Choosing N-representability conditions beyond P, Q and G: 7 electrons in 6 orbitals of the radical [BH]F with its B–H bond stretched to 2.25 Å

The radical BFH (SMILES [BH]F), with its B–H bond stretched from 1.17 to 2.25 Å. It lies in the xy plane. We keep 7 electrons in 6 localized ROHF/cc-pVDZ orbitals of the doublet, and freeze the other 8. Filled in the mean field: 1 = sp(F), 2 = pz(F), 3 = s(B). Half filled: 4 = s(H). Empty: 5 = pz(B), 6 = p(B).

H = Σ h_pq E_pq + ½ Σ (pq|rs)(E_pq E_rs − δ_qr E_ps), where E_pq = a_p†a_q + b_p†b_q, and a and b annihilate up and down electrons. Our bounds are for this finite model, defined by these rounded integrals, with h_pq = h_qp, (pq|rs) = (qp|rs) = (rs|pq) and all others zero. Repulsion integrals under 2 were replaced by their mean field. All energies are in millihartree.
h11 = −4286, h22 = −3806, h33 = −2258, h44 = −1676, h55 = −2282, h66 = −2290, h13 = −15, h14 = 20, h16 = 4, h25 = 347, h34 = 59, h36 = 81, h46 = 152
(11|11) = 1029, (11|22) = 797, (11|33) = 250, (11|44) = 168, (11|55) = 346, (11|66) = 345, (22|22) = 836, (22|33) = 285, (22|44) = 181, (22|55) = 390, (22|66) = 373, (33|33) = 486, (33|44) = 273, (33|55) = 438, (33|66) = 439, (44|44) = 581, (44|55) = 231, (44|66) = 267, (55|55) = 478, (55|66) = 432, (66|66) = 479
(12|12) = 97, (15|15) = 15, (16|16) = 15, (23|23) = 4, (25|25) = 57, (26|26) = 5, (34|34) = 32, (35|35) = 80, (36|36) = 77, (45|45) = 5, (46|46) = 29, (56|56) = 23
(11|13) = 16, (11|14) = −11, (11|16) = −5, (11|25) = −154, (11|34) = −19, (11|36) = −6, (11|46) = −29, (22|13) = 5, (22|14) = −6, (22|16) = −2, (22|25) = −142, (22|34) = −24, (22|36) = −8, (22|46) = −30, (33|13) = −6, (33|25) = 37, (33|34) = −45, (33|36) = −17, (33|46) = −28, (44|14) = 4, (44|16) = 4, (44|25) = 12, (44|34) = 72, (44|36) = −23, (44|46) = 79, (55|13) = −9, (55|25) = 23, (55|34) = −47, (55|36) = −14, (55|46) = −32, (66|13) = −9, (66|16) = 2, (66|25) = 15, (66|34) = −36, (66|36) = −18, (66|46) = −31
(12|15) = −35, (12|23) = 2, (12|35) = 5, (13|25) = −5, (14|16) = −2, (14|25) = 2, (15|23) = −3, (15|35) = −10, (15|45) = 2, (16|34) = 2, (16|36) = −10, (16|46) = 2, (23|35) = 17, (23|45) = −4, (24|35) = −4, (25|34) = −6, (25|36) = −2, (26|56) = 4, (34|36) = −18, (34|46) = 25, (35|45) = −18, (35|56) = −5, (36|46) = −14, (45|56) = −3

How cheaply can we bound the energy E of the lowest doublet to within 0.1? The variational 2-RDM (two-electron reduced density matrix) lower bound, or bootstrap, is a semidefinite program. Its unknowns are the one- and two-body moments (expectation values), and it minimizes ⟨H⟩ under conditions that the true state meets. The moments that it finds, the minimizer, need not be those of any state. They can be taken real, and averaged over spin rotations and the changes of orbitals' signs that leave H unchanged. For an open shell, averaging over rotations makes the program smaller but the bound weaker. We start with the sum rules ⟨N⟩ = 7, ⟨E_pq N⟩ = 7⟨E_pq⟩ and ⟨S²⟩ = ¾, and with ⟨O†O⟩ ≥ 0 for every O that removes two electrons (the P condition), adds two (Q) or moves one (G). At each step we try further conditions, going on to larger ones, up to a limit, if none gains much. We shortlist them by their results, and from that list keep the cheapest that meets the target, or else the cheapest that gains at least nine tenths as much as the best.

For orbital 1, say, α1 = a1†a1, β1 = b1†b1, α1′ = 1 − α1, n1 = E11, m1 = 2 − n1, S1 is its spin, and z1, s1 and d1 project on zero, single and double occupation. A configuration lists the number of electrons in each orbital. The upper bound comes from a trial state, here the lowest doublet eigenvector, at −13717.330. Its main configurations, with their weights rounded down, are 222100 93.1%, 221101 2.5%, 220120 1.7%, 220102 1.5%, 221200 0.28%, 221020 0.16%. Numbers are computed in floating point unless they are called proved. Proved bounds are rounded outwards. Unproved energies and gains can be off by 1 in their last digit, as we round them so that they add up. Working uses the printed numbers, an expectation value given without working uses the unrounded moments, and a 0 may be a small number rounded.

Step 1. P, Q and G give −13719.789, which leaves a gap of 2.459. We show a few of the moments, rounded, in units of 10⁻⁴. We mostly pick ones that differ a lot from the trial state's, or that a test below depends on.
moment | meaning | trial state | minimizer
d5 | pz(B) doubly occupied | 207 | 217
n5n6 | electrons in pz(B) times electrons in p(B) | 6 | 122
S3·S4 | spin correlation of s(B) and s(H) | −119 | −209
S4·S5 | spin correlation of s(H) and pz(B) | −1 | 72
S5·S6 | spin correlation of pz(B) and p(B) | 0 | 19
E43 | an electron from s(B) to s(H) | 751 | 970
E65² | a pair from pz(B) to p(B) | 354 | 377
Against the trial state, the minimizer changes the terms of H that move no electrons by +6.33. Among the others, it saves most on moving an electron from s(B) to s(H) (−2.41), then a pair from s(B) to p(B) (−2.04), then a pair from pz(F) to pz(B) (−1.73).

Erdahl's T1 condition is ⟨O†O + OO†⟩ ≥ 0 for any sum O of products of three annihilators. The three-body terms cancel. T2 is like T1, but for products of a creator followed by two annihilators. The negative eigenvalues of the whole T1 matrix, over spin orbitals, add up to −628 in those units, with most weight on products of the orbitals 345 (16%), 356 (11%), 335 (11%) and 336 (6%). Those of T2 add up to −3268, led by 3†34 (16%), 3†26 (7%), 5†45 (6%) and 3†36 (6%).

To find the numbered tests, we scan thousands of simple inequalities at the minimizer, and pick a few that it breaks, favouring short ones with a large estimated gain.

(1) The spin of s(H) can couple to pz(B) only while that holds one electron, and S4·S5 is −¾ in a singlet and ¼ in a triplet. So S4·S5 ≤ ¼ s5.
⟨¼ s5 − S4·S5⟩ = ¼(15) − 72 ≈ −68, which is impossible. The trial state gives 2.1.

(2) Let T = S2 + S5, the spin of pz(F) and pz(B), and R = S − T. They must couple to spin ½, so T·S = ½(S² + T² − R²) is 0 if T² = 0, and otherwise has these ranges: T² = ¾, −¼ to ¾; T² = 2, −½ to 1. So T² − T·S ≥ 0.
⟨T·R⟩ = ⟨S1·S2 + S2·S3 + S2·S4 + S2·S6 + S1·S5 + S3·S5 + S4·S5 + S5·S6⟩ = 0 + (−3) + 10 + 10 + 0 + 11 + 72 + 19 = 119
With T·S = T² + T·R, ⟨T² − T·S⟩ = ⟨−T·R⟩ = −119, which is impossible. The trial state gives 1.8.

(3) An orbital that is empty or doubly occupied acts as a spin ½ (Anderson's pseudospin), which adding a pair flips. W = ¼[(n5 − 1)(n6 − 1) + (E56² + E65²)] is a product of the pseudospins of pz(B) and p(B). It is ¼ or −¾ if neither is singly occupied, and otherwise 0. So W ≤ ¼(1 − s6).
⟨¼(1 − s6) − W⟩ = ⟨¼ n5 + ½ d6 − ¼ n5n6 − ½ E65²⟩ = ¼(450) + ½(196) − ¼(122) − ½(377) = −8.5, which is impossible. The trial state gives 7.9.

Braces limit O to some orbitals. Three sets in braces give the orbitals for each of O's three factors. Doublet or quartet limits O to that spin. We can ask that a few orbitals have a positive reduced density matrix, with only the electron numbers and spins that the other orbitals can complete. Its higher moments are new unknowns, shared with any other condition on those orbitals.
A condition's cost is its number of Lagrange multipliers: one for an equation or inequality, and r(r + 1)/2 for each spin block with r rows, which makes 2034 for P, Q and G. Its least eigenvalue is that of its matrix at the current minimizer, in the moments' units, with a row for each distinct product of operators. Its gain is the rise in the bound when we add it and solve again. A density matrix has a row for each allowed state. Higher moments are chosen to make the least eigenvalue as large as possible, even where kept conditions share them.
To search for good orbitals for a type of condition, we estimate the gains of many choices, solve with up to three of the most promising, and list the best. Other candidates may just take the orbitals of a numbered test. In all we solve with 17 conditions, and list 11.
condition | cost | least eigenvalue | gain
(1) alone | 1 | – | 0.089
(2) alone | 1 | – | 0.281
(2) for every choice of orbitals | 15 | – | 0.282
density matrix of {5,6} | 15 | −7.4 | 0.077
(3) for every choice of orbitals | 30 | – | 0.030
(1) for every choice of orbitals | 30 | – | 0.327
T1 on {3,4,6} | 37 | −17 | 0.169
T2 on {4,5} | 39 | −90 | 0.084
doublet T1 on {6}{3,5,6}{2,3,4,5} | 136 | −30 | 0.394
T1 on {6}{3,5,6}{2,3,4,5} | 151 | −30 | 0.394
T2 on {2,5}†{2,5}{3,4,6} | 378 | −106 | 0.640
We keep T2 on {2,5}†{2,5}{3,4,6}, and the gap falls to 1.819.

Step 2.
moment | meaning | trial state | minimizer
m2m3 | holes in pz(F) times holes in s(B) | 9 | 92
m2n5 | holes in pz(F) times electrons in pz(B) | 59 | 117
n5n6 | electrons in pz(B) times electrons in p(B) | 6 | 81
E43 | an electron from s(B) to s(H) | 751 | 884
E63² | a pair from s(B) to p(B) | −2397 | −2666

The negative eigenvalues of T1 add up to −352, led by 335 (13%), 345 (13%), 356 (10%) and 336 (8%). Those of T2 add up to −1621, led by 3†34 (14%), 3†26 (10%), 6†46 (8%) and 3†25 (7%).

(4) This tests the amplitude for moving a pair from s(B) to pz(B) with the T2 operators u = b3†a2a5, v = b2†a2a4 and w = b5†a2a3, writing (u,v) for ⟨u†v + vu†⟩.
(u,u) = ⟨α2β3′α5 + α2′β3α5′⟩ = ⟨½ m2 − ¼ m2m3 − ¼ m2n5 + ¼ m3n5 + ⅓ S2·S3 + ⅓ S2·S5 + ⅓ S3·S5⟩ = ½(65) − ¼(92) − ¼(117) + ¼(794) + ⅓(−8) + ⅓(−7) + ⅓(3) ≈ 175
(v,v) = ⟨α2β2′α4 + α2′β2α4′⟩ = ⟨½ m2 − z2 + ⅔ S2·S4⟩ = ½(65) − 21 + ⅔(4) ≈ 14.2
(w,w) = ⟨α2α3β5′ + α2′α3′β5⟩ = ⟨1 − ½ m2 − ½ m3 − ½ n5 + ¼ m2m3 + ¼ m2n5 + ¼ m3n5 + ⅓ S2·S3 + ⅓ S2·S5 + ⅓ S3·S5⟩ = 10000 − ½(65) − ½(1039) − ½(446) + ¼(92) + ¼(117) + ¼(794) + ⅓(−8) + ⅓(−7) + ⅓(3) ≈ 9472
(u,v) = ⟨−a5†b2†b3a4⟩ = ⟨−⅓ E23E54 − ⅙ E53E24⟩ = −⅓(46) − ⅙(−24) ≈ −11.3
(u,w) = ⟨−a5†b5†b3a3⟩ = ⟨−½ E53²⟩ = −½(−2610) = 1305
(v,w) = ⟨−a4†b5†b2a3⟩ = ⟨−⅙ E42E53 − ⅓ E52E43⟩ = −⅙(156) − ⅓(376) ≈ −151
For O = 7u − 3v − w, (O,O) = 49(175) + 9(14.2) + 9472 − 42(−11.3) − 14(1305) + 6(−151) ≈ −527, which is impossible. The trial state gives 572. Mixing in 527/1099 ≈ 48% of the trial state would repair it, so alone it can close at most that much of the gap.

We solve with 14 conditions, and list 8.
condition | cost | least eigenvalue | gain
(4) alone | 1 | – | 0.067
(4) with any coefficients | 6 | −9.0 | 0.068
T2 on {1,2} | 39 | 1.5 | 0.000
doublet T1 on {6}{3,5,6}{2,3,4,5} | 136 | −17 | 0.153
doublet T1 on {4,5}{3,4,6}{3,5,6} | 171 | −31 | 0.276
T1 on {4,5}{3,4,6}{3,5,6} | 181 | −31 | 0.276
T1 on {3,4,5,6} | 220 | −31 | 0.545
T2 on {3,4,6}†{3,4}{4,6} | 276 | −81 | 0.474
We keep T1 on {3,4,5,6}, and the gap falls to 1.274.

Step 3.
moment | meaning | trial state | minimizer
m2m3 | holes in pz(F) times holes in s(B) | 9 | 70
m2n6 | holes in pz(F) times electrons in p(B) | 6 | 56
n5n6 | electrons in pz(B) times electrons in p(B) | 6 | 72
E63 | an electron from s(B) to p(B) | −64 | −60
E63² | a pair from s(B) to p(B) | −2397 | −2557

The negative eigenvalues of T1 add up to −135, led by 335 (14%), 255 (11%), 266 (11%) and 345 (9%). Those of T2 add up to −1029, led by 3†34 (11%), 6†46 (10%), 3†26 (10%) and 5†46 (7%).

We solve with 11 conditions, and list 5.
condition | cost | least eigenvalue | gain
T2 on {1,2} | 39 | 1.6 | 0.000
T1 on {2}{1,3,4,5}{1,3,4,5} | 157 | −5.7 | 0.156
T2 on {3,4,6}†{3,4}{4,6} | 276 | −37 | 0.284
T2 on {3,4,6}†{3,4}{3,4,6} | 345 | −41 | 0.322
doublet T1 on {4,6}{3,4,5}{2,3,4,5} | 351 | −7.5 | 0.117
We keep T2 on {3,4,6}†{3,4}{3,4,6}, and the gap falls to 0.952.

Step 4. The unit is now 10⁻⁵.
moment | meaning | trial state | minimizer
m2m3 | holes in pz(F) times holes in s(B) | 88 | 647
m2n5 | holes in pz(F) times electrons in pz(B) | 590 | 974
n5n6 | electrons in pz(B) times electrons in p(B) | 65 | 444
S5·S6 | spin correlation of pz(B) and p(B) | 5 | 58
E43 | an electron from s(B) to s(H) | 7506 | 8495
Against the trial state, the minimizer changes the terms of H that move no electrons by +2.68. Among the others, it saves most on moving an electron from s(B) to s(H) (−0.87), then a pair from pz(F) to pz(B) (−0.57), then an electron from pz(F) to pz(B) (−0.55).

The negative eigenvalues of T1 add up to −927, led by 335 (23%), 256 (16%), 255 (13%) and 266 (6%). Those of T2 add up to −4484, led by 3†26 (18%), 3†25 (15%), 3†34 (5%) and 2†33 (5%).

(5) An odd number of electrons in pz(F), pz(B) and p(B) leaves a net spin. With Y = m2 − n5 − n6 + 1 and T = S2 + S5 − S6, Y + 2Tz is odd, so its square is at least 1, and averaging over rotations gives 3Y² + 4T² ≥ 3.
⟨Y²⟩ = ⟨1 + 3 m2 − n5 − n6 + 2 z2 + 2 d5 + 2 d6 − 2 m2n5 − 2 m2n6 + 2 n5n6⟩ = 100000 + 3(538) − 4474 − 6437 + 2(178) + 2(2131) + 2(1694) − 2(974) − 2(434) + 2(444) = 96781
⟨T²⟩ = ⟨¾ s2 + ¾ s5 + ¾ s6 + 2 S2·S5 − 2 S2·S6 − 2 S5·S6⟩ = ¾(181) + ¾(212) + ¾(3049) + 2(−56) − 2(17) − 2(58) = 2319.5
⟨3Y² + 4T² − 3⟩ = 3(96781) + 4(2319.5) − 300000 = −379, which is impossible. The trial state gives 141.

(6) While pz(B) holds one electron, the other orbitals have spin 0 or 1, to make ½ in all. Then S5·S = ½(S² + S5² − (S − S5)²) is ¾ or −¼. So S5·S ≤ ¾ s5.
⟨S5·S⟩ = ⟨¾ s5 + S1·S5 + S2·S5 + S3·S5 + S4·S5 + S5·S6⟩ = ¾(212) + 0 + (−56) + 54 + 10 + 58 = 225
⟨¾ s5 − S5·S⟩ = ¾(212) − 225 = −66, which is impossible. The trial state gives 20.3.

We solve with 15 conditions, and list 8.
condition | cost | least eigenvalue | gain
(6) for every choice of orbitals | 6 | – | 0.011
(5) for every choice of orbitals | 60 | – | 0.007
T1 on {2}{4,5,6}{2,4,5,6} | 84 | −48 | 0.057
density matrix of {2,5,6} | 104 | −6.5 | 0.144
T1 on {2,3,5,6} | 220 | −75 | 0.087
density matrices of {2,3,5}, {2,5,6} and {3,4,6} | 312 | −12 | 0.488
doublet T1 on {2,4}{3,5,6}{2,3,5,6} | 378 | −60 | 0.147
T2 on {2,3,5}†{2}{1,3,4,5} | 378 | −84 | 0.126
We keep the density matrices of {2,3,5}, {2,5,6} and {3,4,6}, and the gap falls to 0.464.

Step 5. The unit is now 10⁻⁴.
moment | meaning | trial state | minimizer
m2 | holes in pz(F) | 32 | 46
m2m3 | holes in pz(F) times holes in s(B) | 9 | 30
S3·S4 | spin correlation of s(B) and s(H) | −119 | −127
E52 | an electron from pz(F) to pz(B) | 157 | 182
E63 | an electron from s(B) to p(B) | −64 | −62

The negative eigenvalues of T1 add up to −52, led by 344 (16%), 335 (15%), 256 (13%) and 255 (12%). Those of T2 add up to −201, led by 3†25 (10%), 5†35 (6%), 5†25 (6%) and 2†23 (4%).

T2′ extends T2 by letting each of its two squares add its own single annihilators, on any of the same orbitals, to O.
We solve with 29 conditions, and list 12. From a long list like this one we also drop some at random, but never the best of all.
condition | cost | least eigenvalue | gain
T1 on {1,2,3} | 37 | 9320 | 0.000
T2 on {1,2} | 39 | 1.6 | 0.000
density matrices of {1,2,3}, {1,2,4} and {1,3,4} | 312 | −0.04 | 0.006
quartet T2 on {2,3,5}†{2,3,4}{1,3,4,5} | 378 | −2.6 | 0.028
doublet T1 on {2,4}{3,5,6}{2,3,5,6} | 378 | −1.9 | 0.024
T1 on {3,4,5}{3,4,5}{2,4,5,6} | 379 | −3.8 | 0.044
T2′ on {1,3,4} | 606 | −0.02 | 0.000
doublet T1 on {3,5,6}{2,3,4,6}{2,4,5,6} | 741 | −4.9 | 0.147
T1 on {2,3,4,5,6} | 875 | −5.0 | 0.148
density matrices of {2,3,4,5} and {3,4,5,6} | 1692 | −0.23 | 0.349
quartet T2 on {2,3,4,5}†{1,3,4,5,6}{2,3,4,5,6} | 1830 | −3.2 | 0.035
T1 on {2,5,6}{1,3,4,5,6}{2,3,4,5,6} | 1960 | −5.1 | 0.206
We keep the density matrices of {2,3,4,5} and {3,4,5,6}, and the gap falls to 0.115.

Step 6. The unit is now 10⁻⁵.
moment | meaning | trial state | minimizer
n5n6 | electrons in pz(B) times electrons in p(B) | 65 | 101
S1·S4 | spin correlation of sp(F) and s(H) | 0 | 6
S2·S6 | spin correlation of pz(F) and p(B) | −5 | −13
E52 | an electron from pz(F) to pz(B) | 1573 | 1591
E64 | an electron from s(H) to p(B) | −5948 | −5962

The negative eigenvalues of T1 add up to −131, led by 255 (20%), 235 (15%), 356 (11%) and 446 (11%). Those of T2 add up to −385, led by 5†36 (8%), 5†25 (7%), 3†25 (6%) and 1†14 (5%).

We solve with 5 conditions, and list 3.
condition | cost | least eigenvalue | gain
T1 on {1,3,4,6} | 220 | −3.2 | 0.003
doublet T1 on {1,2,4}{2,3,5}{1,3,4,5,6} | 1431 | −11 | 0.025
T2 on {1,3,4,6}†{1,3,4}{3,4,6} | 1896 | −3.4 | 0.004
We keep doublet T1 on {1,2,4}{2,3,5}{1,3,4,5,6}, and the gap falls to 0.090.

These six additions cost 4378, and meet the target. Leaving out each addition in turn would lose 0.000, 0.000, 0.000, 0.008, 0.282 and 0.025. So T2 on {2,5}†{2,5}{3,4,6}, the costliest that the target can spare, could now be dropped, which would save 378 and leave a gap of 0.090. For comparison, P, Q and G would leave 0.816 with all of T1 at a cost of 2695, or 0.043 with all of T2′ at a cost of 30201.

For the member of the multiplet with Sz = S, which S₊ annihilates, instead of the average over rotations, P, Q and G alone would cost 5772 and leave an energy gap of 0.745.

For the conditions that we kept, the Lagrange multipliers write H as a constant plus terms with nonnegative expectation values (a sum-of-squares certificate, too long to print). Rounding them and the trial state, checking in exact arithmetic and rounding the result outwards proves −13717.421 ≤ E ≤ −13717.330.
Evaluating the certificate in the trial state shows where the remaining gap is, rounded so as to add up: 0.003 in P, 0.016 in Q, 0.045 in G, 0.001 in T2 on {2,5}†{2,5}{3,4,6}, 0.007 in the density matrices of {2,3,5}, {2,5,6} and {3,4,6}, 0.016 in the density matrices of {2,3,4,5} and {3,4,5,6} and 0.002 in doublet T1 on {1,2,4}{2,3,5}{1,3,4,5,6}. The other conditions have under 0.001 each.